Contact forces on a line: energy bounds for ABCD with masses 3 : 1 : 2 : 1

Particles on a continuous line, at zero total momentum, have H = Σpᵢ²/2mᵢ − Σgᵢⱼ δ(xᵢ − xⱼ), with ħ = 1, masses m_A = 3, m_B = 1, m_C = 2 and m_D = 1, and couplings g_AB = 2, g_AC = 2, g_AD = 1, g_BC = 2, g_BD = −1 and g_CD = 1. Bound the bottom E of the spectrum of ABCD, and test its stability.

Bounds given as decimals are rounded outwards (lower ones down, upper ones up), and decimal values of ε down. Percentages come from the printed numbers.

Pairs. If the kinetic energy is shared out as Σaᵢⱼpᵢⱼ², with pᵢⱼ conjugate to xᵢ − xⱼ, each attractive pair contributes at least −g²/4a. With μ the reduced mass, the naive a = 1/(6μ) drops the pairs' overall motion, and Hall and Post's a = (mᵢ + mⱼ)/(2μΣm) does not. Their optimized version also mixes spectators' momenta into each pᵢⱼ (particles are numbered alphabetically). Percentages are gaps to the best upper bound, relative to its size.
The attractive pairs AB, AC, AD, BC and CD get a = (2/9, 5/36, 2/9, 1/4, 1/4) and E ≥ −9/2 − 36/5 − 9/8 − 4 − 1 = −713/40 (138%), or a = (8/21, 25/84, 8/21, 9/28, 9/28) and E ≥ −21/8 − 84/25 − 21/32 − 28/9 − 7/9 ≥ −10.531 (41%). With p₁₂ = (p₁ − p₂)/2 + (5/22)p₃ + (3/11)p₄, p₁₃ = (p₁ − p₃)/2 + (1/14)(p₂ + p₄), p₁₄ = (p₁ − p₄)/2 + (12/29)p₂ + (23/58)p₃, p₂₃ = (p₂ − p₃)/2 − (1/6)p₁ − (5/24)p₄ and p₃₄ = (p₃ − p₄)/2 + (11/30)p₁ + (23/60)p₂, the shares can be a = (0.41858, 0.32971, 0.32360, 0.41602, 0.34476), rounded down, and E ≥ −9.324 (24%).

Orderings. Cut space into the orderings of the particles, and split each contact's g into shares y and y′ for the two orderings that meet there. In one ordering, give the particles numbers u that step up by y from left to right. Completing the squares |∂ᵢΨ + 2mᵢuᵢΨ|², with Σmu shifted to 0, absorbs those shares and leaves the energy ε = −2[Σmu² − (Σmu)²/Σm], so E ≥ min ε. One choice is y = g/2. Another is Barta's, 2mᵢuᵢ = −∂ᵢ ln ψ for ψ = exp(−Σκᵢⱼ|xᵢ − xⱼ|) with κ = μg, and then ε is ψ's local energy. Mirror images are counted together.
Here κ = 3/2 (AB), 12/5 (AC), 3/4 (AD), 4/3 (BC), −1/2 (BD) and 2/3 (CD).
ordering | ε for y = g/2 | 2mu from ψ | its ε
ABCD | −101/7 | −93/20, 2/3, 46/15, 11/12 | −475/72
ABDC | −3 | −93/20, 2/3, −5/12, 22/5 | −8.753
ACBD | −55/7 | −93/20, 2/5, 10/3, 11/12 | −9.620
ACDB | −33/7 | −93/20, 2/5, 23/12, 7/3 | −8.203
ADBC | −19/7 | −93/20, 7/12, −1/3, 22/5 | −8.670
ADCB | −47/7 | −93/20, 7/12, 26/15, 7/3 | −7.248
BACD | −61/7 | −7/3, −33/20, 46/15, 11/12 | −5.948
BADC | −41/7 | −7/3, −33/20, −5/12, 22/5 | −8.103
BCAD | −9 | −7/3, −26/15, 63/20, 11/12 | −5.548
BDAC | −27/7 | −7/3, −23/12, −3/20, 22/5 | −677/72
CABD | −45/7 | −22/5, 3/20, 10/3, 11/12 | −779/72
CBAD | −89/7 | −22/5, 1/3, 63/20, 11/12 | −6.970
Halving is limited by ABCD, where u = (0, 1, 2, 5/2) and E ≥ −2[61/4 − (15/2)²/7] = −101/7 (93%). Barta's choice is limited by CABD, and gives E ≥ −779/72 (44%).

Best shares. Maximizing min ε, with y + y′ ≥ g at each contact, is a convex problem, whose solution is rounded here. The last column compares its multipliers with the orderings' probabilities in the best one-term trial state, each rounded so that they add up to 1.
ordering | y | ε | probability
ABCD | 0.848, 0.821, −0.279 | −7.562 | 0.093 / 0.100
ABDC | 1.038, −0.584, 1.279 | −7.557 | 0.027 / 0.024
ACBD | 0.952, 1.179, −1.055 | −7.560 | 0.124 / 0.108
ACDB | 0.948, 0.778, 0.055 | −7.557 | 0.043 / 0.042
ADBC | 1.04, −0.416, 1.124 | −7.557 | 0.025 / 0.023
ADCB | 0.953, 0.222, 0.876 | −7.563 | 0.040 / 0.038
BACD | 1.152, 1.035, −0.158 | −7.557 | 0.158 / 0.178
BADC | 0.962, 0.118, 1.158 | −7.558 | 0.047 / 0.042
BCAD | 1.058, 0.965, 0.047 | −7.556 | 0.151 / 0.174
BDAC | 0.014, 0.882, 1.052 | −7.558 | 0.049 / 0.046
CABD | 1.048, 1.255, −1.014 | −7.557 | 0.142 / 0.118
CBAD | 0.942, 0.745, −0.04 | −7.556 | 0.101 / 0.107
So E ≥ −7.563, and with six decimals in y, E ≥ −7.558 (0.84%, 0.1 s).

Upper bounds. The state exp(−Σ c × gap between neighbours) is continuous if each rate c depends only on the two groups that the gap separates, and an ordering then has weight Π1/c, as does its mirror image.
Barta's ψ has c = 93/20 (A|BCD), 7/3 (B|ACD), 22/5 (C|ABD), 11/12 (D|ABC), 239/60 (AB|CD), 17/4 (AC|BD) and 61/15 (AD|BC), and the weighted mean of its unrounded ε gives E ≤ −7.355. Rates (4.6, 2.6, 4.2, 1, 4.2, 3.9, 4.3) give −7.455, and a sum of six such terms gives −7.495 (4.5 s).

Result. The same method bounds the fragments, whose energies are the break-up thresholds. For the whole cluster, −7.558 ≤ E ≤ −7.495. The thresholds obey E(ABC) ≥ −6.932, E(ACD) ≥ −3.690, E(BD) + E(AC) ≥ −2.400 and E(CD) + E(AB) ≥ −1.834, and the rest are no lower than the last, so ABCD is stable by at least 0.56.